Thermal magnetization of the spin-½ Heisenberg ferromagnet in a field on the kagome lattice with two types of bond at T = 6

The infinite kagome lattice has sites A, B and C in each cell (x,y). With a bare letter meaning cell 0, the bonds of type 1 are the translates of A–B, A–B(−1,0), A–C and A–C(0,−1); those of type 2 are the translates of B–C and B–C(1,−1). Each site has Pauli matrices σ = (X, Y, Z), and H is the sum of −σᵢ·σⱼ over bonds of type 1, −(1/2) σᵢ·σⱼ over bonds of type 2 and −4 Zᵢ over sites. Bound ⟨Z₁⟩, where spin 1 is on A, in any equilibrium state at temperature T = 6 that has all of H's symmetries.

Bounds are rounded outwards (lower ones down, upper ones up), unless marked "about". Gaps come from the printed numbers.

In equilibrium no local operator a can lower the free energy, which gives the energy–entropy balance ⟨a†[H,a]⟩/T ≥ ⟨a†a⟩ ln(⟨a†a⟩/⟨aa†⟩). The right side is convex, and so at least its tangent (1 + t)⟨a†a⟩ − c⟨aa†⟩ whenever c ≥ eᵗ.

Number the nearby sites 2 = B, 3 = B(−1,0), 4 = C, 5 = C(0,−1), 6 = A(1,0), 7 = C(1,−1). Then [H, X₁] = 2iZ₁Y₂ − 2iY₁Z₂ + 2iZ₁Y₃ − 2iY₁Z₃ + 2iZ₁Y₄ − 2iY₁Z₄ + 2iZ₁Y₅ − 2iY₁Z₅ − 8iY₁ and [H, Z₁] = 2iY₁X₂ − 2iX₁Y₂ + 2iY₁X₃ − 2iX₁Y₃ + 2iY₁X₄ − 2iX₁Y₄ + 2iY₁X₅ − 2iX₁Y₅, and so on. Symmetry, with complex conjugation, reduces the averages needed below to m₁ = ⟨Z₁⟩, m₂ = ⟨Z₂⟩, m₃ = ⟨X₁X₂⟩, m₄ = ⟨Z₁Z₂⟩, m₅ = ⟨X₂X₄⟩ and m₆ = ⟨Z₂Z₄⟩. Each inequality is scaled to whole numbers.

For a lower bound:
a = X₁ + iY₁ has ⟨a†a⟩ = 2 − 2m₁, ⟨aa†⟩ = 2 + 2m₁ and ⟨a†[H,a]⟩ = −16 + 16m₁ − 16m₂ + 16m₃ + 16m₄, and with t = −1/8, c = 23/26 gives −413 + 965m₁ − 416m₂ + 416m₃ + 416m₄ ≥ 0.
a = X₂ + iY₂ has ⟨a†a⟩ = 2 − 2m₂, ⟨aa†⟩ = 2 + 2m₂ and ⟨a†[H,a]⟩ = −16 − 8m₁ + 12m₂ + 8m₃ + 8m₄ + 4m₅ + 4m₆, and with t = −1/4, c = 11/14 gives −109 − 56m₁ + 213m₂ + 56m₃ + 56m₄ + 28m₅ + 28m₆ ≥ 0.
The positive operator (1 − X₁X₃)(1 − Y₁Y₃) gives 1 − 2m₃ − m₄ ≥ 0.
The positive operator (1 − X₂X₄)(1 − Y₂Y₄) gives 1 − 2m₅ − m₆ ≥ 0.
The positive operator (1 − Z₃)(1 + Z₁) gives 1 + m₁ − m₂ − m₄ ≥ 0.
Added with weights 3, 10, 892, 139, 892, these make −406 + 3227m₁ − 10m₂ + 24m₃ + 24m₄ + 2m₅ + 141m₆ ≥ 0. As no m exceeds 1 in size, m₁ ≥ 205/3227, about 0.064.

For an upper bound:
a = X₁ − iY₁ has ⟨a†a⟩ = 2 + 2m₁, ⟨aa†⟩ = 2 − 2m₁ and ⟨a†[H,a]⟩ = 16 + 16m₁ + 16m₂ + 16m₃ + 16m₄, and with t = 2, c = 15/2 gives 35 − 55m₁ + 8m₂ + 8m₃ + 8m₄ ≥ 0.
The positive operator (1 − X₁X₃)(1 − Y₁Y₃) gives 1 − 2m₃ − m₄ ≥ 0.
Added with weights 1, 4, these make 39 − 55m₁ + 8m₂ + 4m₄ ≥ 0. As no m exceeds 1 in size, m₁ ≤ 51/55, about 0.927.

Imposing this for every a on k connected sites, at 12 equally spaced t up to ±2.2, with stationarity and positive density matrices on k + 1 sites, is a semidefinite program. Gaps are relative to the last interval's midpoint, 0.771.
k | shapes of k sites | unknown averages | m₁ ≥ | m₁ ≤ | gap | time
1 | 2 | 6 | 0.091 | 0.876 | 102% | 0.1 s
2 | 2 | 35 | 0.616 | 0.849 | 30% | 0.4 s
3 | 6 | 215 | 0.708 | 0.833 | 16% | 21 s

At k = 3, the range is [−1.000, 1.000] without the balance inequalities, [0.702, 1.000] with only the negative t, [0.415, 0.833] with only the positive t, and [0.677, 0.842] with four t up to ±1.8. Leaving out stationarity gives [0.703, 0.839]. At other temperatures, with the t spaced to suit, it is [0.182, 0.204] at T = 24, [0.381, 0.454] at T = 12, [0.945, 1.000] at T = 3 and [0.996, 1.000] at T = 3/2.